Weighted clusters for the spin-1/2 Heisenberg model on the Lieb lattice

Spins 1/2 sit on the infinite Lieb lattice (a square lattice with an extra site on every bond). Its 2D cell has three sites (A, B1, B2), and B1(0,1) is B1 shifted by (0,1) cells. Each cell's four bonds are equivalent, with J = 1: A–B1, A–B1(0,1), A–B2, A–B2(1,0).
H = Σ J Sᵢ·Sⱼ counts each bond once, with ħ = 1. Bound the ground-state energy per site, e.

Bounds are rounded outwards (lower ones down, upper ones up), and a tiny safety margin can shift even round values. Unless stated otherwise, gaps and percentages come from the printed numbers.

Let c be the mean of ⟨S·S⟩ over the bonds. Then e = (4/3)c. Adding angular momenta shows 4c ≥ −3/2 on a four-arm star (A, B1, B2, B1(0,1), B2(1,0)). Multiplying by 1/3 gives e ≥ −0.5000.

Any state bounds e from above. These repeat a unit along the given cell vectors, perhaps with commuting or disjoint gates on top, so that interval arithmetic can evaluate them on the infinite lattice.
optimized unit | repeated by | e ≤
three unentangled spins | (1,0) (0,1) | −0.3333
three spins with 4 commuting gates exp(−iθSᶻSᶻ), one a bond, in local axes | (1,0) (0,1) | −0.4619
one 12-site cluster | (2,0) (1,−2) | −0.4427
one 16-site and one 8-site cluster joined by six 4-site gates | (2,2) (2,−2) | −0.4733

For Anderson's cluster bound, spread one cell's total coupling, 4 for c, over the matching terms in a cluster, to make an operator W. Averaged over its symmetry copies, ⟨W⟩ = 3e in the ground state, so e ≥ λ/3 for its lowest eigenvalue λ. The weights can be tuned, and other terms added with weights that cancel over equivalent places, since neither changes that average. These are six of 46 clusters tried with tuned weights, each the best trade-off of bound and simplicity in its size range, except V, picked as a weaker contrast:
I, A with its four neighbours: A, B1, B2, B1(0,1), B2(1,0)
II, B1 with its two neighbours and five further sites: B1, A(0,−1), A, B1(0,−1), B2(0,−1), B2(1,−1), B2, B2(1,0)
III, B1 with its two neighbours and six further sites: B1, A, A(0,−1), B1(0,1), B1(0,−1), B2, B2(1,0), B2(0,−1), B2(1,−1)
IV, B1 with its two neighbours and ten further sites: B1, A, A(0,−1), B1(0,1), B1(0,−1), A(0,1), A(0,−2), B1(0,2), B1(0,−2), B2, B2(1,0), B2(0,−1), B2(1,−1)
V, A with its four neighbours and eight further sites: A, B1, B2, B1(0,1), B2(1,0), A(1,0), A(−1,0), A(0,1), A(0,−1), B1(0,−1), B2(−1,0), B1(0,2), B2(2,0)
VI, an octagon with its eight neighbours: A, B1, A(0,−1), B2(0,−1), A(−1,−1), B1(−1,0), A(−1,0), B2, B1(0,1), B1(0,−1), B2(1,0), B2(−1,0), B1(−1,1), B1(−1,−1), B2(1,−1), B2(−1,−1)

The table has certified lower bounds on e, with the number of free weights in brackets. The gap is from a row's best bound to the best trial state's energy, relative to that energy's magnitude, 0.4733.
cluster | sites | bonds | equal weights | tuned weights | added pair terms | added four-site terms | gap | seconds
I | 5 | 4 | −0.5001 | none free | none free | none free | 5.7% | <0.1
II | 8 | 7 | −0.5163 | −0.4985 (4) | −0.4922 (9) | −0.4918 (38) | 3.9% | 0.4
III | 9 | 8 | −0.4948 | −0.4926 (2) | −0.4845 (4) | −0.4841 (9) | 2.3% | 0.2
IV | 13 | 12 | −0.5385 | −0.4918 (4) | −0.4821 (14) | not run | 1.9% | 2
V | 13 | 12 | −0.5834 | −0.4977 (2) | −0.4868 (4) | −0.4862 (10) | 2.7% | 3
VI | 16 | 16 | −0.4891 | −0.4862 (1) | −0.4792 (6) | not run | 1.2% | 29
On VI, tuned weights close 18% of the gap from −0.4891 and added pair terms 44%. The 9 sites of III beat the 13 of V by 0.0021.

Number the sites of VI from 1 to 16. Each row's terms share its weight evenly.
for | terms | equal weight | mean in a ground state of that W | tuned weight
c | 1–2, 1–8, 2–3, 3–4, 4–5, 5–6, 6–7, 7–8 | 2 | −0.335 | 2.3
c | 1–9, 1–11, 3–10, 3–15, 5–14, 5–16, 7–12, 7–13 | 2 | −0.399 | 1.7
Equal weights let c be −0.399 on 1–9 but −0.335 on the equivalent 1–2. Tuning gives these two terms the weights 0.21 and 0.29, and both means become −0.365 in a mixture of the tuned W's lowest states. For total Sᶻ = 2, 3, 4, 5, 6, W's lowest levels are −1.4585, −1.4585, −1.4585, −0.9783, −0.4021, and no other sector goes below the least of them. With these rounded weights, interval Cholesky factorization proves W ≥ −1.4585, so e ≥ −0.4862.

That optimum still tells apart operators that the lattice makes equivalent. Added terms equalize the sets (a), (b) and (c) in turn, each the best of up to four tried, using four of the five further free weights.
set | added terms | mean just before its turn | weight
(a) | S·S on 2–4, 2–8, 4–6, 6–8 | 0.212 | −1.29
(a) | S·S on 2–11, 2–15, 4–10, 4–14, 6–12, 6–16, 8–9, 8–13 | 0.229 | 1.092
(a) | S·S on 9–11, 10–15, 12–13, 14–16 | 0.250 | 0.198
(b) | S·S on 1–4, 1–6, 2–5, 2–7, 3–6, 3–8, 4–7, 5–8 | −0.179 | −0.363
(b) | S·S on 1–13, 1–15, 3–11, 3–14, 5–10, 5–12, 7–9, 7–16 | −0.160 | 0.363
(c) | S·S on 2–6, 4–8 | 0.192 | −0.076
(c) | S·S on 9–13, 10–14, 11–15, 12–16 | 0.218 | 0.076
The two earlier weights are now 2.246, 1.754. With this rounding, W ≥ −1.4384, so e ≥ −0.4795, a gain of 0.0067. With unrounded weights, the three steps bring 76.1%, 17.4% and 6.5% of the gain. The table's −0.4792 comes from a separate certificate, with all six free weights tuned to seven decimals.

The best lower bound is the table's entry for VI with added pair terms, whose certificate isn't printed. So −0.4792 ≤ e ≤ −0.4733, which is 0.1400 to 0.1459 below the unentangled state's −0.3333. Quantum Monte Carlo on 972 sites at temperature 1/40 gives an uncertified −0.4753 ± 0.0001, 66% of the way from the lower bound to the upper.